Ising model on the stacked kagome lattice, with J₁, J₁′, J₂, W and h

The infinite stacked kagome lattice consists of the integer points (x, y, z) with x and y not both even, with metric R² = x² + xy + y² + z². Each site has a spin σ = ±1, and H = Σ J σᵢσⱼ + Σ W σᵢσⱼσₖ − Σ h σᵢ, counting each pair once, with couplings labelled by symmetry class. W acts on every image of the equilateral triangle (1,0,0), (0,1,0), (1,1,0) (2/3 per site).

class | R² | example | pairs per site
1 | 1 | (1,0,0) to (0,1,0), Δz = 0 | 2
1′ | 1 | (1,0,0) to (1,0,1), Δz = ±1 | 1
2 | 2 | (0,1,0) to (1,0,1) | 4

Bound the ground-state energy per site, E₀, for (J₁, J₁′, J₂, W, h) = (4, 2, −1, 2, 5), (3, 3, −1, −1, 1) and (4, 4, 3, −1, 16).

With spatial averages M = ⟨σ⟩, C = ⟨σᵢσⱼ⟩ and T = ⟨σᵢσⱼσₖ⟩, the energy per site is E = 2J₁C₁ + J₁′C₁′ + 4J₂C₂ + (2/3)WT − hM. An inequality that holds in every state of a small cluster can be averaged over all the cluster's symmetry images. That makes it a linear constraint on these moments in any configuration, periodic or not. Below, a, b, c, … are the values on a cluster's sites, in order, and brackets give the classes of their pairs. Each step adds a constraint that the last optimum violates, and minimizes E again. The steps were picked from a wider search, with the final certificate known.

For (4, 2, −1, 2, 5), E = −5M + 8C₁ + 2C₁′ − 4C₂ + (4/3)T. Term by term, E ≥ −61/3 at the moments (M, C₁, C₁′, C₂, T) = (1, −1, −1, 1, −1).
On the pair a (1,0,0), b (0,1,0) [in class 1], L₁ = ⟨(1−a)(1−b)⟩ = 1 − 2M + C₁ ≥ 0. It was −2 at the last optimum; now linear programming gives E ≥ −46/3 at (0, −1, −1, 1, −1).
On the triangle a (1,0,0), b (0,1,0), c (1,1,1) [ab in class 1; ac, bc in 2], ⟨(a+b−c)²⟩ = 3 + 2C₁ − 4C₂ ≥ 1, as the sum is odd, so L₂ = 1 + C₁ − 2C₂ ≥ 0. It was −2; now E ≥ −34/3 at (0, −1, −1, 0, −1).
On (1,0,0), (0,1,0), (1,1,0) [all pairs in class 1], (a+b+c)² ≥ 1 gives L₃ = 1 + 3C₁ ≥ 0. It was −2; now E ≥ −9 at (1/3, −1/3, −1, 1/3, −1).
On (1,0,0), (1,0,1) [in class 1′], L₄ = ⟨(1−a)(1−b)⟩ = 1 − 2M + C₁′ ≥ 0. It was −2/3; now E ≥ −23/3 at (1/3, −1/3, −1/3, 1/3, −1).
The certificate is E + 23/3 = (1/2)L₁ + 2L₂ + (11/6)L₃ + 2L₄ + (4/3)(1 + T), in which no term is negative. From above, a search of periodic cells suggests σ = −1 only at (0,1,0), (1,0,1), with periods (2,0,0), (0,2,0), (0,0,2) (6-site cell). Per cell 8 of 12, 4 of 6 and 8 of 24 pairs are antiparallel, which matches the optimum, so E₀ = −23/3.
Relative to the ordering energy (a uniformly random configuration’s energy minus this one’s), 23/3, the gap went 165%, 100%, 48%, 17%, 0, and dropping one constraint reopens it to 8.7% (L₁), 35% (L₂), 48% (L₃) or 17% (L₄). The simpler choice of σ = −1 only where x + y ≡ 0 mod 2 (3-site cell) has moments (1/3, −1/3, 1, −1/3, −1), so the certificate's nonzero terms are L₂ = 4/3 and L₄ = 4/3, and it lies 2·(4/3) + 2·(4/3) = 16/3 above the lower bound.

For (3, 3, −1, −1, 1), E = −M + 6C₁ + 3C₁′ − 4C₂ − (2/3)T. With L₁ to L₄, E ≥ −7 at (0, −1/3, −1, 1/3, 1).
On (1,0,0), (0,1,0), (1,1,0) [all pairs in class 1; abc in T], L₅ = ⟨(1−a)(1−b)(1−c)⟩ = 1 − 3M + 3C₁ − T ≥ 0. It was −1; now E ≥ −20/3 at (−1/3, −1/3, −1, 1/3, 1).
On the sites of L₄, L₆ = ⟨(1+a)(1+b)⟩ = 1 + 2M + C₁′ ≥ 0. It was −2/3; now E ≥ −19/3 at (0, −1/3, −1, 1/3, 0).
The certificate is E + 19/3 = 2L₂ + (2/3)L₃ + (2/3)L₅ + (1/2)L₆ + (5/2)(1 + C₁′). Take σ = −1 only where y + z ≡ 0 mod 2 (6-site cell). Per cell 8 of 12, 6 of 6 and 8 of 24 pairs are antiparallel, which matches the optimum, so E₀ = −19/3.
Relative to the ordering energy, 19/3, the gap went 11%, 5.3%, 0, and dropping one constraint reopens it to 42% (L₂), 11% (L₃), 11% (L₅) or 5.3% (L₆). For general couplings the multipliers are −2J₂ on L₂, (2J₁ + 2J₂ + 2W)/3 on L₃, −2W/3 on L₅, (−2W − h)/2 on L₆ and (2J₁′ + 2W + h)/2 on (1 + C₁′). Varying h alone, the proof holds for −4 ≤ h ≤ 2.

For (4, 4, 3, −1, 16), E = −16M + 8C₁ + 4C₁′ + 12C₂ − (2/3)T. With L₁ to L₆, E ≥ −62/3 at (1/3, −1/3, −1/3, −1, −1).
On (0,1,0), (1,0,1) [in class 2], L₇ = ⟨(1−a)(1−b)⟩ = 1 − 2M + C₂ ≥ 0. It was −2/3; now E ≥ −56/3 at (0, −1/3, −1, −1, 0).
On the sites of L₂, (a+b+c)² ≥ 1 gives L₈ = 1 + C₁ + 2C₂ ≥ 0. It was −4/3; now E ≥ −38/3 at (1/3, −1/3, −1/3, −1/3, −1).
On the tetrahedron a (1,0,0), b (0,1,0), c (1,0,1), d (1,1,1) [ab, cd in 1; ac in 1′; ad, bc, bd in 2], ⟨(a+b+c+d−1)²⟩ = 5 − 8M + 4C₁ + 2C₁′ + 6C₂ ≥ 1, so L₉ = 2 − 4M + 2C₁ + C₁′ + 3C₂ ≥ 0. It was −4/3; now E ≥ −26/3 at (1/3, 1/3, −1/3, −1/3, 1).
The certificate is E + 26/3 = 4L₉ + (2/3)(1 − T). Take σ = −1 only at (0,1,0), (1,1,0), with periods (2,0,0), (0,2,0), (0,0,2) (6-site cell). Per cell 4 of 12, 4 of 6 and 16 of 24 pairs are antiparallel, which matches the optimum, so E₀ = −26/3.
Relative to the ordering energy, 26/3, the gap went 138%, 115%, 46%, 0, and dropping one constraint reopens it to 46% (L₉). The simpler choice of σ = −1 only where x + y ≡ 0 mod 2 (3-site cell) has moments (1/3, −1/3, 1, −1/3, −1), so the certificate's nonzero term is 1 − T = 2, and it lies (2/3)·2 = 4/3 above the lower bound.

The searches whose results were kept took 0.7 s.